Whole electrons as constraints: the thioformaldehyde radical anion (H₂CS⁻) as the C–S bond stretches, (9e, 8o)

The model geometry is planar C2v, with these bond lengths in Å: C–S 1.71; each C–H 1.10. Angle: H1–C–H2 115°. From there C–S is set to r = 1.71, 3.4, 4.3 and 5.5 Å, the pieces moving rigidly. At each point H is the Coulomb Hamiltonian of 9 electrons in the 8 active orbitals of a ²B₁ CASSCF/def2-SVP solution, with 8 inner orbitals (5 a₁, 1 b₁, 2 b₂) kept full. This finite model is defined by its integrals in double precision, and its lower bounds say nothing about the continuum.

The active orbitals are rotated to diagonalize their Löwdin population on one side of the bond, A (C, H1 and H2), assigned to A if that exceeds ½, and made natural within each side. At 5.5 Å, A has orbitals 1, 2, 3, 4, 5 and 6 of these (C2v labels):
1 (a₁): σ(C–H); C 2s 48%, H 1s 43%
2 (b₂): σ(C–H); C 2p 54%, H 1s 45%
3 (a₁): on C; C 2p 74%, C 2s 23%
4 (b₁): C 2pπ
5 (a₁): σ*(C–H); H 1s 53%, C 2s 28%
6 (b₂): σ*(C–H); H 1s 54%, C 2p 44%
7 (b₁): S 3pπ
8 (a₁): S 3p

E(r) is H's lowest doublet eigenvalue, in millihartree (mEh) from −436.414 hartree, and the stretching energy is E(5.5 Å) − E(1.71 Å). Do the density-matrix lower bounds share out fractions of an electron, and what does it buy to forbid that?

Energy bounds are rounded outwards (lower ones down, upper ones up). The gaps and percentages that follow come from the printed numbers.

⟨H⟩ is linear in the one- and two-electron density matrices (the moments), so its minimum under conditions that every state obeys is a lower bound, here certified in interval arithmetic. The minimizing moments are called the optimum. With annihilators a, occupations n = a†a and their total N, ⟨B†B⟩ ≥ 0 for any linear combination B of monomials aa (D), a†a† (Q) or a†a (G). For aaa (T1) or a†aa (T2), the three-electron terms cancel in ⟨B†B + BB†⟩ ≥ 0. With S_z = S = 1/2, the sum rules are ⟨X(N↑ − 5)⟩ = ⟨X(N↓ − 4)⟩ = ⟨XS₊⟩ = 0 for X = 1 or a†a.

A count K, meaning a sum of occupations with integer coefficients, has integer eigenvalues, so ⟨(K − j)(K − j − 1)⟩ ≥ 0 for every whole j. This cut is linear in the moments. It says that if ⟨K⟩ has the fractional part f, then K's variance is at least f(1 − f), where G only asks for 0.

Full CI gives a numerically exact trial state Ψ, and a stretching energy of 131.384 mEh. Each lower bound below is followed by its gap to the trial energy, as a share of that. N_A counts the active electrons on A, and is listed by its mean and variance (rounded and uncertified). A ! marks a variance that no state could have.
r | E ≤ | N_A in Ψ | E ≥ by DQG | its N_A | E ≥ by DQG+T1+T2 | its N_A
1.71 Å | −0.413 | 6.214, 0.520 | −9.15 (6.6%) | 6.222, 0.508 | −0.637 (0.17%) | 6.214, 0.519
3.4 Å | 122.254 | 6.063, 0.068 | 105.48 (13%) | 6.164, 0.057 ! | 121.806 (0.34%) | 6.070, 0.068
4.3 Å | 130.352 | 6.006, 0.007 | 106.1 (18%) | 6.205, 0.005 ! | 128.569 (1.4%) | 6.070, 0.016 !
5.5 Å | 130.971 | 6.000, 0.000 | 101.8 (22%) | 6.231, 0.002 ! | 127.17 (2.9%) | 6.164, 0.024 !
So at 5.5 Å, DQG and DQG+T1+T2 share the charge between the sides as no state or mixture of states could.

At 5.5 Å, Ψ has the leading weights |22110021⟩ 0.974, |11111121⟩ 0.0065, |20110221⟩ 0.0046, |12111021⟩ 0.0035 (digits are occupations), and the mean occupations 1.98, 1.97, 1.00, 1.00, 0.02, 0.02, 2.00, 1.00. The DQG optimum has 1.97, 1.97, 1.17, 1.06, 0.03, 0.03, 1.37, 1.40. Another doublet lies within 1 mEh of Ψ, so a difference in occupations need not be an error. A search over coefficients 0 and ±1 now adds, at first one at a time, cuts that are violated by over 0.001 (n with no arrow counts both spins). Each line describes the optimum under the cuts above it, only the first few are shown, and a sum marked ≈ was taken before rounding. From DQG, each line's cut is the best of up to six tried, except an opening one for N_A.

From DQG, where E ≥ 101.8:
K = N_A = n₁ + n₂ + n₃ + n₄ + n₅ + n₆ has the mean 6.231 and the variance 0.002, below 0.231×0.769 = 0.178 (in Ψ, 6.000 and 0.000). Imposing ⟨(K − 6)(K − 7)⟩ ≥ 0 gives E ≥ 118.87, with 59% of the gap closed.
K = n₇ + n₈ − n₃ − n₆↓ has the mean 1.975 and the variance 0.013, below 0.975×0.025 = 0.024 (in Ψ, 1.989 and 0.013). Imposing ⟨(K − 1)(K − 2)⟩ ≥ 0 gives E ≥ 118.95, with 59% of the gap closed so far.

From DQG+T1+T2, where E ≥ 127.17:
K = N_A = n₁ + n₂ + n₃ + n₄ + n₅ + n₆ has the mean 6.164 and the variance 0.024, below 0.164×0.836 = 0.137 (in Ψ, 6.000 and 0.000). Imposing ⟨(K − 6)(K − 7)⟩ ≥ 0 gives E ≥ 130.778, with 95% of the gap closed.

At 3.4 Å, the orbitals are 1 [σ(C–H), a₁], 2 [σ(C–H), b₂], 3 [on C, a₁], 4 [C 2pπ, b₁], 5 [σ*(C–H), a₁], 6 [σ*(C–H), b₂], 7 [S 3pπ, b₁] and 8 [S 3p, a₁], with the first 6 on A. Ψ has the leading weights |22110021⟩ 0.903, |22210020⟩ 0.064, |11111121⟩ 0.0062, |20110221⟩ 0.0043, and the mean occupations 1.98, 1.97, 1.06, 1.00, 0.02, 0.02, 2.00, 0.94. The DQG optimum has 1.97, 1.97, 1.12, 1.04, 0.03, 0.03, 1.75, 1.08.

From DQG, where E ≥ 105.48:
K = N_A = n₁ + n₂ + n₃ + n₄ + n₅ + n₆ has the mean 6.164 and the variance 0.057, below 0.164×0.836 = 0.137 (in Ψ, 6.063 and 0.068). Imposing ⟨(K − 6)(K − 7)⟩ ≥ 0 gives E ≥ 108.15, with 16% of the gap closed.
K = n₂↓ + n₃↓ + n₆↓ has the mean 1.2738 and the variance 0.1898, below 0.2738×0.7262 = 0.1988 (in Ψ, 1.2600 and 0.1999). Imposing ⟨(K − 1)(K − 2)⟩ ≥ 0 gives E ≥ 108.21, with 16% of the gap closed so far.
K = n₁ + n₅↑ + n₆↑ − n₄ − n₇↓ has the mean 0.031 and the variance 0.019, below 0.031×0.969 = 0.030 (in Ψ, 0.006 and 0.016). Imposing ⟨K(K − 1)⟩ ≥ 0 gains next to nothing.

From DQG+T1+T2, where E ≥ 121.806:
K = n₃↑ + n₇ + n₈ has the mean 3.7273 and the variance 0.1967, below 0.7273×0.2727 = 0.1983 (in Ψ, 3.7352 and 0.1959). Imposing ⟨(K − 3)(K − 4)⟩ ≥ 0 gives E ≥ 121.823, with 3.8% of the gap closed.

The lower bounds after up to 60 such cuts each (at most 12 a round), with the share of each gap that the cut for N_A alone closes, and that all of them close (– if the search found none violated by over 0.001 at the start, or there was no gap):
r | DQG and cuts | N_A alone | all cuts | DQG+T1+T2 and cuts | N_A alone | all cuts
1.71 Å | −9.13 (6.6%) | – | 0.2% | −0.637 (0.17%) | – | –
3.4 Å | 108.35 (11%) | 16% (E ≥ 108.15) | 17% | 121.823 (0.33%) | – | 3.8%
4.3 Å | 118.20 (9.2%) | 49% (E ≥ 117.90) | 50% | 130.043 (0.24%) | 83% (E ≥ 130.043) | 83%
5.5 Å | 119.22 (8.9%) | 59% (E ≥ 118.87) | 60% | 130.778 (0.15%) | 95% (E ≥ 130.778) | 95%

At 5.5 Å, DQG with cuts (31 s, the whole search included) is still looser than DQG+T1+T2 without (10 s). In this orbital space the stretching energy is at least 101.8 − (−0.413) = 102.213 mEh by DQG, and at least 130.778 − (−0.413) = 131.191 by DQG+T1+T2 and cuts.